The Hartree–Fock weight in phenylboronic acid, from energy moments

Phenylboronic acid, C₆H₇BO₂, has the SMILES OB(O)c1ccccc1, whose order numbers its heavy atoms. It is held planar, with these (y, z) in Å and their images under y → −y: O1 (1.21, −2.57), B2 (0, −1.92), C4 (0, −0.36), C5 (1.21, 0.36), C6 (1.21, 1.76), C7 (0, 2.46), H on O1 (1.15, −3.54). The other hydrogens lie on the outer bisectors, with C–H = 1.09 Å. Ĥ is the Coulomb Hamiltonian of 8 of its 10 valence π electrons (56 electrons in all are frozen) in 8 orbitals: π₂² π₃² π₄² π₅² of Hartree–Fock (RHF) in 6-31G, and the 4 virtual π combinations closest to the STO-3G space. Its rounded integrals define a finite-basis problem, not the continuum one. Energies are in mEh, with totals counted from E(RHF) = −405.664 Eh. The Fock levels are π₂ −510 (50% each on O1 and O3), π₃ −486, π₄ −327 (34% on C4), π₅ −322 (26% each on C6 and C8), π₆ 192 (26% on B2), π₇ 246 (26% each on C5 and C9), π₈ 342 (44% on B2) and π₉ 488 (24% on C4). Percentages are uncertified weights of orbitals on atoms and, below, of vectors in excitations i → a of the RHF determinant (only the largest are listed).

ψ is the lowest of 900 ¹A₁ states (in C₂v), with energy E₀. Bound w = |⟨Φ|ψ⟩|², for the RHF determinant Φ, from its Lanczos coefficients a_k (diagonal) and b_k, which encode its energy moments, and a sharp floor under the second level. Bounds are rounded outwards. Widths are taken from the printed bounds; other table entries, intermediate steps and diagnostics use unrounded values.

As exceptions, (V/D)², the share of the variance and the share of the slack come from the printed numbers.

The second ¹A₁ level (70% π₄ → π₆), rounded down, is β = 274. A verified Cholesky factorization of Ĥ − β plus a rank-one term proves that only ψ lies below it (this step needs the whole matrix, and is not timed below). So w is Φ's whole weight below 274. These are the heaviest excitations in ψ, each with the norm V and mean energy D of its part of ĤΦ, and the first-order weight (V/D)² (all uncertified):
excitation | coupling V | energy D | (V/D)² | weight in ψ
π₄ π₅ → π₆ π₇ | 85 | 715 | 0.014 | 0.020
π₅² → π₇² | 82 | 651 | 0.016 | 0.018
π₄² → π₆² | 57 | 641 | 0.0079 | 0.011
π₃ π₅ → π₇ π₉ | 75 | 1185 | 0.0040 | 0.0093
π₃ π₄ → π₆ π₉ | 61 | 1170 | 0.0027 | 0.0071

Their V² make up 48% of the variance, b₁² = 234.27². With a₁ = 0, Cantelli's inequality gives w ≥ 274²/(274² + 234.27²) ≈ 0.577. Next, a₂ = 859.18, so the Ritz values are 429.59 ∓ √(429.59² + 234.27²) = −59.73 and 918.91. As E₀ is below the first, averaging (Ĥ − 918.91)² in Φ gives w ≤ (234.27² + 918.91²)/978.64² ≈ 0.939 (Gauss). For the other side, the pivots of the Lanczos matrix minus β start from d₁ = −274, with d₂ = 859.18 − 274 + 234.27²/274 = 785.5. Closing the chain with a* = β + b₂²/d₂ = 274 + 408.22²/785.5 = 486.1 makes β an eigenvalue, with the levels −84.3, 274 and 1155.6 (Gauss–Radau) and the lowest eigenvector (1, −0.3597, 0.2574). No spectrum with these moments has less weight below β (Chebyshev–Markov–Stieltjes), so w ≥ 1/(1 + 0.3597² + 0.2574²) ≈ 0.836.

Repeating this for 8 steps (3 ms to find a_k and b_k), the lowest levels also enclose E₀ (Lehmann, Ritz). The last column uses the uncertified w = 0.90122:
k | a_k | b_k | d_k | a* | E₀ ≥ | E₀ ≤ | w ≥ | w ≤ | width/(1 − w)
1 | 0 | 234 | −274 | 74 | −200.4 | 0 | 0.577 | 1 | 4.3
2 | 859 | 408 | 785 | 486 | −84.3 | −59.7 | 0.836 | 0.939 | 1.0
3 | 1246 | 657 | 760 | 842 | −74.5 | −68.5 | 0.880 | 0.915 | 0.35
4 | 1790 | 700 | 948 | 791 | −72.1 | −70.7 | 0.8946 | 0.9046 | 0.10
5 | 1987 | 884 | 1196 | 928 | −71.46 | −71.11 | 0.8990 | 0.9021 | 0.031
6 | 2698 | 975 | 1770 | 811 | −71.262 | −71.191 | 0.90080 | 0.90150 | 0.0071
7 | 2103 | 989 | 1291 | 1031 | −71.230 | −71.210 | 0.90113 | 0.90135 | 0.0022
8 | 1934 | 959 | 903 | 1293 | −71.2238 | −71.2175 | 0.901195 | 0.901274 | 0.00080

At k = 3, 61% of the slack is in the lower bound, whose spectrum puts 0.070 at 274. The true second level has 0.0013, and the heaviest excited levels have 0.051 at 449 (33% π₄ π₅ → π₆ π₇), 0.0063 at 981 (15% π₃ π₅ → π₇ π₉) and 0.0039 at 991 (7.1% π₄² π₅² → π₆² π₇²), uncertified. Lowering β to 101 or −2 would leave w ≥ 0.807 or 0.524. Knowing E₀ = −71.22 would give Eckart's w ≥ 274/345.22 ≈ 0.793, and Gordon's w ≤ 1/(1 + (71.22/234.27)²) ≈ 0.916, and then [0.887, 0.904] at k = 2, [0.8978, 0.9017] at k = 3 and [0.90049, 0.90133] at k = 4.